Bounds on the barrier to linearity of triplet HPS

HPS lies in the yz plane, with z pointing from P to S and H on the +y side. The geometries, and the symmetries whose lowest states are wanted, are (each labelled in its own group):
∠HPS | P–H | P–S | state | configuration
97° | 1.44 Å | 2.04 Å | ³A″ in Cs | 9a′² 10a′² 11a′² 12a′² 3a″² 13a′¹ 4a″¹
150° | 1.44 Å | 1.96 Å | ³A″ in Cs | 9a′² 10a′² 11a′² 3a″² 12a′² 13a′¹ 4a″¹
180° | 1.40 Å | 1.97 Å | ³A₂ in C₂v | 7σ² 8σ² 9σ² 3π⁴ 4π²

At each geometry Ĥ is the Coulomb Hamiltonian of 12 electrons (20 more are frozen) in 9 orbitals: the highest occupied orbitals of restricted Hartree–Fock in cc-pVTZ, and the virtual combinations that complete the STO-3G space by largest overlap. Its rounded integrals define a finite-basis problem, not the continuum one. Bound the energy differences, in mEh, from k Lanczos steps on each Hartree–Fock (HF) determinant. Bounds are rounded outwards. Widths are taken from the printed bounds; other table entries, intermediate steps and diagnostics use unrounded values.

As exceptions, Ritz differences, bounds on differences and percentages based on them come from bounds that are already rounded. The percentage after “at least” is rounded down.

Count each spectrum from its own HF energy (−738.846 Eh at 97°), so that the first Lanczos element is a₁ = 0. Later diagonal elements are a_k, and off-diagonal ones b_k. β is the second level rounded down, proved by an untimed Cholesky factorization of the whole matrix with its lowest state lifted. Percentages are the largest uncertified weights of excitations.
∠HPS | HF energy | states | second level | β | largest part of b₁² | b₁ | a₂ | b₂
97° | 0 | 1722 | 74% 12a′ → 13a′ | 47 | 10% 11a′² → 15a′² | 218.55 | 1303.81 | 469.39
150° | 38.82544 | 1722 | 79% 12a′ → 13a′ | 82 | 7.2% 10a′ 11a′ → 14a′ 15a′ | 240.13 | 1311.37 | 551.97
180° | 81.2178 | 864 | 92% 3π → 4π | 92 | 14% 9σ 3π → 4π 10σ | 243.48 | 1259.89 | 575.59

The lowest Ritz value U is an upper bound, and Temple's U − σ²/(β − U) a lower one. Lehmann's, the best from the same moments, is the lowest level after adding the diagonal element that makes β an eigenvalue. Take k = 2. At 97°, U = 1303.81/2 − √(1303.81²/4 + 218.55²) ≈ −35.66, with the residual σ = 469.39×35.66/√(218.55² + 35.66²) = 75.59, so Temple gives −35.66 − 75.59²/82.66 ≈ −104.8. Lehmann's extra element is 47 + 469.39²/(1303.81 − 47 + 218.55²/47) = 143.9, which gives −97.7. At 180°, U = 1259.89/2 − √(1259.89²/4 + 243.48²) ≈ −45.42, with the residual σ = 575.59×45.42/√(243.48² + 45.42²) = 105.55, so Temple gives −45.42 − 105.55²/137.42 ≈ −126.5. Lehmann's extra element is 92 + 575.59²/(1259.89 − 92 + 243.48²/92) = 274.8, which gives −113.8.

To enclose the difference between 180° and 97° (uncertified, 67.67), start from that of the HF energies, add a bound on the first one's correlation energy, and subtract the opposite bound on the second's. The correlation energies shown use Lehmann's bound:
k | ms | correlation, 97° | correlation, 180° | Ritz difference (no bound) | Temple | Lehmann | width/difference
1 | 4 | [−1016.3, 0] | [−644.4, 0] | 81.2 | [−563.2, 1097.6] | [−563.2, 1097.6] | 25
2 | 8 | [−97.7, −35.6] | [−113.8, −45.4] | 71.4 | [−9.7, 140.7] | [3.0, 133.6] | 1.9
3 | 12 | [−53.0, −39.2] | [−70.6, −52.8] | 67.62 | [42.1, 86.0] | [49.8, 81.5] | 0.47
4 | 17 | [−45.8, −40.2] | [−60.2, −54.8] | 66.62 | [58.3, 76.7] | [61.2, 72.3] | 0.16
6 | 24 | [−43.6, −41.6] | [−57.0, −55.6] | 67.22 | [64.1, 76.0] | [65.8, 69.3] | 0.052
8 | 32 | [−43.14, −42.38] | [−56.48, −56.10] | 67.50 | [66.17, 71.27] | [67.11, 68.26] | 0.017
10 | 40 | [−42.91, −42.65] | [−56.383, −56.298] | 67.57 | [67.264, 68.550] | [67.484, 67.830] | 0.0051
12 | 48 | [−42.814, −42.727] | [−56.345, −56.327] | 67.62 | [67.576, 67.933] | [67.599, 67.705] | 0.0016

Against the uncertified −42.78 and −56.33, the printed upper bounds at k = 4 are off by 2.58 and 1.53, which cancel to 1.05 in their difference. In the enclosure they add, along with Lehmann's 3.02 and 3.87, to 11 before its own rounding. The first row to prove that 180° lies above 97° is k = 2. Correlation within this space lowers the difference by at least 16%.

∠HPS | largest weights (uncertified) | correlation, k = 12 | above 97° | kJ/mol | CCSD(T), kJ/mol
97° | 93% ROHF | [−42.814, −42.727] | 0 | 0 | 0
150° | 94% ROHF | [−51.761, −51.719] | [29.791, 29.921] | [78.21, 78.56] | 71.1
180° | 93% ROHF and 1.5% 9σ 3π → 4π 10σ | [−56.345, −56.327] | [67.599, 67.705] | [177.48, 177.76] | 160

No other symmetry of the same spin in this space falls below these bounds. So in this model any path from 97° through the 180° geometry climbs at least 177.48 kJ/mol; other paths are not bounded. The last column, uncertified, correlates the valence electrons in all of cc-pVTZ. It puts 180° 9.9% below the middle of its interval, an effect of the small space that the bounds do not cover.